Li₃H⁹⁺ as a chain of two pairs: a lower bound from the local energy of a combination of Slater functions

An electron moves around these fixed nuclei, with positions (x, y, z) in bohr:
  1: charge 1 at (0, 0, −3.23)
  2: charge 3 at (0, 0, −1.83)
  3: charge 3 at (0, 0, 0.27)
  4: charge 3 at (0, 0, 1.67)
E is the ground-state energy. In atomic units, without the constant repulsion between the nuclei, H = −∇²/2 + V, where V is the sum over the nuclei of −(charge)/(distance from the nucleus). Write Δ for ∇².
A variational calculation with many Gaussians gives E ≈ −8.491 (computed). The task is to prove a lower bound without a basis set.

Terms that are alike share a coefficient, and are written as sums:
  Σ is over all the nuclei
  Σ_B is over nucleus 2
  Σ_C is over nucleus 3
  Σ_D is over nucleus 4
  Σ_K is over the pair (1, 2), 1.4 apart
  Σ_L is over the pair (3, 4), 1.4 apart
  Σ_M is over the pair (2, 3), 2.1 apart
Inside a sum, a is the electron's distance from the first nucleus and b from the second. So |∇a| = 1 and Δa = 2/a, and c = ∇a·∇b is the cosine of the angle between the directions to the two nuclei. Also r² = x² + y² + z².

For a positive function P, which may have cusps but no kink across a surface, the local energy of φ = P is
  W = Hφ/φ = V − ΔP/(2P).
For any state ψ, integration by parts gives ⟨ψ|H − W|ψ⟩ = ∫|∇ψ − ψ∇φ/φ|²/2 ≥ 0, so E ≥ inf W (Barta's inequality). If P is a linear combination of fixed functions, W ≥ a given bound is one linear constraint on the coefficients for each point, so the best bound comes from linear programs, and needs no integrals. Only a few constraints are active. Adding a multiple of f to P changes W at the rate ((V − W)f − Δf/2)/P. The sum of these rates, weighted by the active constraints' Lagrange multipliers, is the rate at which the best bound starts to change, so it gives the coefficient's sign. The exception is an f that outgrows P far away, as a negative coefficient would then make P negative. Limits are for ε → 0⁺. Where W diverges, the constraint is that its leading coefficient is not negative, and the rates are those of that coefficient. The rates use the printed coefficients. Multipliers and optimized values are only computed. The multipliers add up to 1, apart from those where W diverges, and negligible ones are left out. “Proved” means that P > 0 and W ≥ the bound were verified for all configurations by interval arithmetic on boxes, with 1/r as a coordinate far away, and with each pole bounded through its coefficient. Proved bounds are rounded down, and the gaps and their percentages come from the bounds and E as printed.

Far away, W tends to −k²/2 if P falls off as exp(−kr), so the bound can only approach E if k ≤ √(−2E) ≈ 4.12. Start with equal orbitals on all the nuclei, P = Σ(exp(−3.6a)). At a nucleus, W has a pole with coefficient 3.6/P minus the charge. For one nucleus of each kind:
  nucleus 1: P ≈ 1.006, coefficient 2.579
  nucleus 2: P ≈ 1.007, coefficient 0.575
  nucleus 3: P ≈ 1.007, coefficient 0.575
  nucleus 4: P ≈ 1.006, coefficient 0.579
No pole is negative, and E ≥ −11.3 is proved, which leaves a gap of 2.8 to the computed E. W is lowest at (0, 0, 0.96), 0.69 from nucleus 3, which is constraint (1).

Each new term comes from a scan of simple ones, with exponents and constants sized from the variational calculation. Every candidate in turn is added, with all the coefficients roughly optimized, and is set aside if that fails or makes them very large. One of the rest is picked by how close its bound comes to the computed E, with a penalty for a long formula. The other candidates shown are sampled afterwards, favouring those that gain, but leaving out any that beat it or nearly tie. Pairs of the candidates shown are tried too, though some may be skipped. A pair is kept only if it looks clearly better than those tried that include the term picked and have no tiny coefficient. The search also tries dropping a term that it added earlier. These tries are reported only when they are adopted.

Round 1. About 120 candidates are tried for a term βf, including these:
  f = Σ_L(ab exp(−1.8a − 1.8b)), Δf = Σ_L((2a/b + 2b/a − 3.6a(2 + c) − 3.6b(2 + c) + 2c + 6.48ab(1 + c)) exp(−1.8a − 1.8b)). It outgrows P far away, so β ≥ 0.
  f = Σ_M((b² − a²) exp(−10b)), Δf = Σ_M((20a²/b − 60b − 100a² + 40ac + 100b²) exp(−10b)).
  f = Σ_L(a exp(−3.6b)), Δf = Σ_L((2/a − 7.2a/b + 12.96a − 7.2c) exp(−3.6b)). It outgrows P far away, so β ≥ 0.
  f = Σ_M((b² − a²) exp(−6b)), Δf = Σ_M((12a²/b − 36b − 36a² + 24ac + 36b²) exp(−6b)).
  f = Σ_C(a² exp(−3.6a)), Δf = Σ_C((6 − 21.6a + 12.96a²) exp(−3.6a)). It outgrows P far away, so β ≥ 0.
With all the coefficients optimized again:
  f | rate at (1) | best β | bound
  Σ_L(ab exp(−1.8a − 1.8b)) | 1.1 | 1.8 | −10.07
  Σ_M((b² − a²) exp(−10b)) | 1.3 | no gain (meaning under about 1% of what is left to gain)
  Σ_L(a exp(−3.6b)) | −2.5 | no gain
  Σ_M((b² − a²) exp(−6b)) | 3.3 | 0.044 | −11.07
  Σ_C(a² exp(−3.6a)) | 1.0 | 1.5 | −10.21
Keep Σ_L(ab exp(−1.8a − 1.8b)), so that P = Σ(exp(−3.6a)) + β Σ_L(ab exp(−1.8a − 1.8b)).
With β = 2, E ≥ −10.09 is proved, which leaves a gap of 1.6.
At the optimum, the active constraint is:
  (1) (0, 0, 0.68), 0.41 from nucleus 3: multiplier 1

Round 2. About 120 candidates are tried for a term γf, including these:
  f = z² exp(−3.6√(0.5 + r²))/(0.5 + r²), Δf = (2/(0.5 + r²) − 25.2z²/((0.5 + r²)√(0.5 + r²)) − 14z²/(0.5 + r²)² + 12.96r²z²/(0.5 + r²)² + 18r²z²/((0.5 + r²)²√(0.5 + r²)) + 8r²z²/(0.5 + r²)³) exp(−3.6√(0.5 + r²)).
  f = Σ_C(exp(−3.6a)/(1 + a)), Δf = Σ_C((−7.2/(a(1 + a)) + 12.96/(1 + a) − 2/(a(1 + a)²) + 7.2/(1 + a)² + 2/(1 + a)³) exp(−3.6a)).
  f = Σ_L(exp(−1.8a − 3.6b)), Δf = Σ_L((−3.6/a − 7.2/b + 3.24(5 + 4c)) exp(−1.8a − 3.6b)).
  f = Σ_L((a² − b²) exp(−6a)), Δf = Σ_L((−36a + 12b²/a + 36a² − 36b² + 24bc) exp(−6a)).
With all the coefficients optimized again:
  f | rate at (1) | best γ | bound
  z² exp(−3.6√(0.5 + r²))/(0.5 + r²) | 0.29 | 0.98 | −9.83
  Σ_C(exp(−3.6a)/(1 + a)) | −0.38 | −0.24 | −9.99
  Σ_L(exp(−1.8a − 3.6b)) | 0.20 | 8.7 | −9.95
  Σ_L((a² − b²) exp(−6a)) | 5.5 | 0.046 | −9.91
Keep z² exp(−3.6√(0.5 + r²))/(0.5 + r²), so that P = Σ(exp(−3.6a)) + β Σ_L(ab exp(−1.8a − 1.8b)) + γz² exp(−3.6√(0.5 + r²))/(0.5 + r²).
With γ = 1 and β = 2, E ≥ −9.84 is proved, which leaves a gap of 1.3.
At the optimum, the active constraints are:
  (1) (0, 0, 1.255), 0.42 from nucleus 4: multiplier 0.94
  (2) (0, 0, 0.61), 0.34 from nucleus 3: multiplier 0.06

Round 3. So far k = 3.6. Try other values in P = Σ(exp(−ka)) + β Σ_L(ab exp(−0.5ka − 0.5kb)) + γz² exp(−k√(0.5 + r²))/(0.5 + r²), optimizing the coefficients for each:
  k = 2.9: no bound
  k = 3.2: −9.73
  k = 3.5: −9.79
  k = 3.6: −9.83
  k = 3.8: −9.92
  k = 4.1: −10.34
Keep k = 3.2, so that P = Σ(exp(−3.2a)) + β Σ_L(ab exp(−1.6a − 1.6b)) + γz² exp(−3.2√(0.5 + r²))/(0.5 + r²).
With γ = 1 and β = 0.8, E ≥ −9.76 is proved, which leaves a gap of 1.3.
At the optimum, the active constraints are:
  (1) (0, 0, 1.08), 0.59 from nucleus 4: multiplier 1
  (2) (ε, 0, 0.27), on nucleus 3: the coefficient of 1/ε in W, multiplier 2.6

Round 4. About 120 candidates are tried for a term δf, including these:
  f = Σ_L(exp(−3a − 3b)), Δf = Σ_L((−6/a − 6/b + 18 + 18c) exp(−3a − 3b)).
  f = Σ_M(exp(−1.6a − 1.6b)/(a + b)), Δf = Σ_M((−3.2/(a(a + b)) − 3.2/(b(a + b)) + 5.12(1 + c)/(a + b) − 2/(a(a + b)²) − 2/(b(a + b)²) + 6.4(1 + c)/(a + b)² + 4(1 + c)/(a + b)³) exp(−1.6a − 1.6b)).
  f = Σ_L(exp(−1.6a − 3.2b)), Δf = Σ_L((−3.2/a − 6.4/b + 2.56(5 + 4c)) exp(−1.6a − 3.2b)).
  f = Σ_B(a² exp(−3.2a)), Δf = Σ_B((6 − 19.2a + 10.24a²) exp(−3.2a)).
  f = Σ_L(exp(−0.64a − 2.56b)), Δf = Σ_L((−1.28/a − 5.12/b + 0.4096(17 + 8c)) exp(−0.64a − 2.56b)).
With all the coefficients optimized again:
  f | rates at (1), (2) | weighted sum | best δ | bound
  Σ_L(exp(−3a − 3b)) | 0.46, −0.00013 | 0.46 | 3.6 | −8.90
  Σ_M(exp(−1.6a − 1.6b)/(a + b)) | −0.011, −0.015 | −0.05 | −1.6 | −9.67
  Σ_L(exp(−1.6a − 3.2b)) | 0.87, −0.016 | 0.83 | 3.5 | −8.98
  Σ_B(a² exp(−3.2a)) | −0.0068, −0.016 | −0.048 | no gain
  Σ_L(exp(−0.64a − 2.56b)) | 1.4, −0.064 | 1.2 | 0.86 | −9.36
Keep Σ_L(exp(−3a − 3b)), so that P = Σ(exp(−3.2a)) + β Σ_L(ab exp(−1.6a − 1.6b)) + γz² exp(−3.2√(0.5 + r²))/(0.5 + r²) + δ Σ_L(exp(−3a − 3b)).
With δ = 3.5, γ = 0.3 and β = 0.5, E ≥ −8.91 is proved, which leaves a gap of 0.42.
At the optimum, the active constraints are:
  (1) (0.385, 0, 0.585), 0.50 from nucleus 3: multiplier 0.63
  (2) (0.06, 0, −0.06), 0.34 from nucleus 3: multiplier 0.37

Round 5. About 120 candidates are tried for a term ηf, including these:
  f = Σ_C(exp(−3.2a)), Δf = Σ_C((10.24 − 6.4/a) exp(−3.2a)).
  f = Σ_M(a exp(−3.2b)), Δf = Σ_M((2/a − 6.4a/b + 10.24a − 6.4c) exp(−3.2b)).
  f = exp(−6√(0.5 + r²)), Δf = (36r²/(0.5 + r²) + 6r²/((0.5 + r²)√(0.5 + r²)) − 18/√(0.5 + r²)) exp(−6√(0.5 + r²)).
  f = Σ_K((a + b) exp(−1.6a − 1.6b)), Δf = Σ_K((2/a − 3.2(a + b)/a + 2/b − 3.2(a + b)/b − 6.4(1 + c) + 5.12(1 + c)(a + b)) exp(−1.6a − 1.6b)).
  f = z² exp(−3.2√(0.2 + r²))/(0.2 + r²), Δf = (2/(0.2 + r²) − 22.4z²/((0.2 + r²)√(0.2 + r²)) − 14z²/(0.2 + r²)² + 10.24r²z²/(0.2 + r²)² + 16r²z²/((0.2 + r²)²√(0.2 + r²)) + 8r²z²/(0.2 + r²)³) exp(−3.2√(0.2 + r²)).
With all the coefficients optimized again:
  f | rates at (1), (2) | weighted sum | best η | bound
  Σ_C(exp(−3.2a)) | 0.070, 0.59 | 0.26 | 0.75 | −8.82
  Σ_M(a exp(−3.2b)) | 1.62, −2.40 | 0.13 | no gain
  exp(−6√(0.5 + r²)) | −0.024, 0.32 | 0.10 | 1.0 | −8.86
  Σ_K((a + b) exp(−1.6a − 1.6b)) | −0.0042, −0.032 | −0.014 | no gain
  z² exp(−3.2√(0.2 + r²))/(0.2 + r²) | 0.61, −2.5 | −0.54 | −0.028 | −8.89
Keep Σ_C(exp(−3.2a)), so that P = Σ(exp(−3.2a)) + β Σ_L(ab exp(−1.6a − 1.6b)) + γz² exp(−3.2√(0.5 + r²))/(0.5 + r²) + δ Σ_L(exp(−3a − 3b)) + η Σ_C(exp(−3.2a)).
With η = 0.8, δ = 5, γ = 0.7 and β = 0.8, E ≥ −8.83 is proved, which leaves a gap of 0.34.
At the optimum, the active constraints are:
  (1) (0.15, 0, −0.06), 0.36 from nucleus 3: multiplier 0.46
  (2) (0, 0, −1.04), 0.79 from nucleus 2: multiplier 0.33
  (3) (0.35, 0, 1.31), 0.50 from nucleus 4: multiplier 0.21

Round 6. About 120 candidates are tried for a term ζf, including these:
  f = Σ_M((b − a) exp(−3.2b)), Δf = Σ_M((−2/a + 2/b − 12.8 + 6.4a/b − 10.24a + 10.24b + 6.4c) exp(−3.2b)).
  f = exp(−6√(0.5 + r²)).
  f = Σ_M(exp(−3a − 3b)), Δf = Σ_M((−6/a − 6/b + 18 + 18c) exp(−3a − 3b)).
  f = Σ_B(a² exp(−3.2a)).
  f = Σ_D(exp(−3.2a)/(1 + a)), Δf = Σ_D((−6.4/(a(1 + a)) + 10.24/(1 + a) − 2/(a(1 + a)²) + 6.4/(1 + a)² + 2/(1 + a)³) exp(−3.2a)).
With all the coefficients optimized again:
  f | rates at (1), (2), (3) | weighted sum | best ζ | bound
  Σ_M((b − a) exp(−3.2b)) | 1.6, 0.76, 0.56 | 1.1 | 0.086 | −8.765
  exp(−6√(0.5 + r²)) | 0.17, −0.024, −0.0034 | 0.070 | 2.3 | −8.757
  Σ_M(exp(−3a − 3b)) | 0.015, 0.11, −0.00013 | 0.043 | 2.4 | −8.777
  Σ_B(a² exp(−3.2a)) | −0.069, 1.4, −0.0042 | 0.43 | 0.13 | −8.783
  Σ_D(exp(−3.2a)/(1 + a)) | −0.018, −0.0014, −0.42 | −0.097 | no gain
Keep exp(−6√(0.5 + r²)), so that P = Σ(exp(−3.2a)) + β Σ_L(ab exp(−1.6a − 1.6b)) + γz² exp(−3.2√(0.5 + r²))/(0.5 + r²) + δ Σ_L(exp(−3a − 3b)) + η Σ_C(exp(−3.2a)) + ζ exp(−6√(0.5 + r²)).
With ζ = 2, η = 0.7, δ = 6, γ = 1 and β = 0.8, E ≥ −8.77 is proved, which leaves a gap of 0.28.
At the optimum, the active constraints are:
  (1) (0.43, 0, 1.32), 0.55 from nucleus 4: multiplier 0.51
  (2) (0.256, 0, 0.236), 0.26 from nucleus 3: multiplier 0.43
  (3) (0, 0, −1.08), 0.75 from nucleus 2: multiplier 0.06

Round 7. About 120 candidates are tried for a term κf, including these:
  f = Σ_L(exp(−1.6a − 3.2b)).
  f = Σ_L((b² − a²) exp(−6b)), Δf = Σ_L((12a²/b − 36b − 36a² + 24ac + 36b²) exp(−6b)).
  f = z² exp(−3.2√(0.2 + r²))/(0.2 + r²).
  f = Σ_L(a² exp(−3.2b)), Δf = Σ_L((6 − 6.4a²/b + 10.24a² − 12.8ac) exp(−3.2b)).
With all the coefficients optimized again:
  f | rates at (1), (2), (3) | weighted sum | best κ | bound
  Σ_L(exp(−1.6a − 3.2b)) | 0.17, −0.047, −0.0011 | 0.066 | 0.90 | −8.713
  Σ_L((b² − a²) exp(−6b)) | 2.2, −0.0049, −0.000036 | 1.1 | no gain
  z² exp(−3.2√(0.2 + r²))/(0.2 + r²) | −0.036, 0.17, 0.33 | 0.075 | no gain
  Σ_L(a² exp(−3.2b)) | −2.8, −0.036, 0.00022 | −1.4 | −0.033 | −8.726
Keep Σ_L(exp(−1.6a − 3.2b)), so that P = Σ(exp(−3.2a)) + β Σ_L(ab exp(−1.6a − 1.6b)) + γz² exp(−3.2√(0.5 + r²))/(0.5 + r²) + δ Σ_L(exp(−3a − 3b)) + η Σ_C(exp(−3.2a)) + ζ exp(−6√(0.5 + r²)) + κ Σ_L(exp(−1.6a − 3.2b)).
With κ = 0.9, ζ = 3, η = 0.9, δ = 4.6, γ = 1.38 and β = 0.79, E ≥ −8.72 is proved, which leaves a gap of 0.23.

In all, P = Σ(exp(−3.2a)) + 0.79 Σ_L(ab exp(−1.6a − 1.6b)) + 1.38z² exp(−3.2√(0.5 + r²))/(0.5 + r²) + 4.6 Σ_L(exp(−3a − 3b)) + 0.9 Σ_C(exp(−3.2a)) + 3 exp(−6√(0.5 + r²)) + 0.9 Σ_L(exp(−1.6a − 3.2b))
gives E ≥ −8.72. The gap is 2.7% of the binding energy, −E.